Certifying the spin gap of benzocyclooctatetraene in the Hubbard model

The molecule is C₁₂H₁₀, with the SMILES C1=CC=Cc2ccccc2C=C1. Its 12 carbons, numbered in that order, have one π orbital each, and the 13 bonds are 1–2–…–12, 1–12 and 5–10. The Hamiltonian is H = −t Σ hᵢⱼ + U Σ nᵢ↑nᵢ↓, where hᵢⱼ = Σσ (c†ᵢσ cⱼσ + h.c.) hops along a bond. Here t = 1 and U = 1.5, so energies are in units of t.

For 12 π electrons in this finite lattice model, E(S) is the lowest energy with total spin S. Which spin lies lowest, and by how much?

Bounds are rounded outwards (lower ones down, upper ones up). Gaps and percentages come from the rounded numbers.

The Hückel levels are ±2.283, ±1.752, ±1.514, ±1.251, ±0.916 and ±0.144, so 12 free electrons close a shell below a gap of 0.288. Atom by atom, the frontier orbitals are (0.35, 0.35, −0.30, −0.39, 0.24, 0.18, −0.21, −0.21, 0.18, 0.24, −0.39, −0.30) at −0.144 and (0.35, −0.35, −0.30, 0.39, 0.24, −0.18, −0.21, 0.21, 0.18, −0.24, −0.39, 0.30) at 0.144. Atoms 1, 3, 5, 7, 9 and 11 form one sublattice, against six in the other, so Lieb's theorem gives S = 0, but not the size of the gap. The table has the first four of the seven possible spins.

S | multiplets | free electrons | E(S) ≤ (Lanczos vector)
0 | 226,512 | −15.72 | −11.748
1 | 382,239 | −15.43 | −11.517
2 | 196,625 | −13.60 | −10.077
3 | 44,044 | −11.10 | −8.131

The trial states suggest Δ = E(1) − E(0) ≈ 0.231, but a positive lower bound on Δ needs a lower bound on E(1) above −11.748. We minimize ⟨H⟩ over moments for which ⟨A†B⟩ is a positive semidefinite matrix, and verify the dual solution in interval arithmetic. The sector enters as ⟨A†Z⟩ = 0 for Z = Σnᵢ − 12 and the total Sᶻ − S and S⁺, which annihilate a multiplet's top state. Moments are averaged over particle–hole conjugation and the symmetry (1↔2, 3↔12, 4↔11, 5↔10, 6↔9, 7↔8). Rung 0 draws A and B from 1, cᵢσ, nᵢ, nᵢ↑nᵢ↓, cᵢ↑cᵢ↓ and the spins Sᵢ, and each later rung adds a family, all together with adjoints, spin-rotated images and i ↔ j.

rung | added | moments | seconds | E(0) ≥ | E(1) ≥ | Δ ≥ | Δ ≤
0 | – | 171 and 294 | 0.3 | −15.722 | −15.434 | −3.686 | 4.205
1 | nᵢ↓cᵢ↑ on the 12 atoms | 222 and 396 | 0.3 | −12.227 | −11.849 | −0.101 | 0.710
2 | Sᶻᵢcⱼ↑ + S⁻ᵢcⱼ↓ on the 13 bonds | 427 and 825 | 1.6 | −11.960 | −11.694 | 0.054 | 0.443
3 | Sᶻᵢcₖ↑ + S⁻ᵢcₖ↓ on the 16 pairs i, k two bonds apart | 884 and 1766 | 8.5 | −11.901 | −11.652 | 0.096 | 0.384
4 | c†ᵢσ cⱼσ′ and cᵢσ cⱼσ′ on the 13 bonds | 1159 and 2342 | 14 | −11.895 | −11.644 | 0.104 | 0.378
5 | c†ⱼ↓cᵢ↑cᵢ↓ on the 13 bonds | 1616 and 3299 | 26 | −11.880 | −11.615 | 0.133 | 0.363

Rung 2 is the first to prove Δ > 0, and the last bracket is 100% as wide as the expected gap. For the other spins, rung 1 without the condition on S⁺ gives E(S) ≥ −10.504 for all S ≥ 2. So the ground state is a singlet, and these bounds put every other spin at least 0.133 higher. The differences of each rung's two lower bounds, 0.378, 0.266, 0.249, 0.251 and 0.265 from rung 1 on, are only estimates. At rung 3, a rotation-invariant mixture with only ⟨S²⟩ ≥ 2 has 884 moments and gives E(1) ≥ −11.898, a loss of 0.246. Keeping Sᶻ = 1 but dropping the condition on S⁺ gives −11.652, with no loss at these digits.

Some uncertified moments at rung 5, beside the symmetry-averaged trial states', are:

moment | S = 0, optimum | S = 0, trial | S = 1, optimum | S = 1, trial
⟨Sᶻ₁⟩ | 0.000 | 0.000 | 0.125 | 0.131
⟨Sᶻ₃⟩ | 0.000 | 0.000 | 0.076 | 0.074
⟨Sᶻ₄⟩ | 0.000 | 0.000 | 0.166 | 0.178
⟨Sᶻ₅⟩ | 0.000 | 0.000 | 0.050 | 0.049
⟨Sᶻ₆⟩ | 0.000 | 0.000 | 0.038 | 0.029
⟨Sᶻ₇⟩ | 0.000 | 0.000 | 0.045 | 0.040
⟨h₁₂⟩ | 1.387 | 1.490 | 1.065 | 1.042
⟨h₁,₁₂⟩ | 0.990 | 0.887 | 1.253 | 1.278
⟨h₃₄⟩ | 1.426 | 1.536 | 1.144 | 1.139
⟨h₄₅⟩ | 0.856 | 0.746 | 1.046 | 1.040
⟨h₅₆⟩ | 1.214 | 1.259 | 1.109 | 1.114
⟨h₅,₁₀⟩ | 1.010 | 1.075 | 0.907 | 0.921
⟨h₆₇⟩ | 1.255 | 1.231 | 1.328 | 1.357
⟨h₇₈⟩ | 1.260 | 1.313 | 1.173 | 1.170
electrons per orbital at −0.916 | 1.951 | 1.957 | 1.926 | 1.957
electrons per orbital at −0.144 | 1.602 | 1.811 | 1.028 | 1.009
electrons per orbital at 0.144 | 0.398 | 0.189 | 0.972 | 0.991
electrons per orbital at 0.916 | 0.049 | 0.043 | 0.074 | 0.043

For other values of U the first rungs give these lower bounds on Δ.

U | E(0) ≤ | E(1) ≤ | difference | rung 1 | rung 2 | rung 3 | rung 4
1 | −12.955 | −12.725 | 0.230 | 0.066 | 0.137 | 0.162 | 0.167
2 | −10.657 | −10.413 | 0.244 | −0.276 | −0.026 | 0.034 | 0.045
4 | −7.364 | −7.071 | 0.293 | −0.811 | −0.282 | −0.137 | −0.126
8 | −4.203 | −4.004 | 0.199 | −0.937 | −0.386 | −0.169 | −0.166
16 | −2.187 | −2.083 | 0.104 | −0.588 | −0.258 | −0.082 | −0.081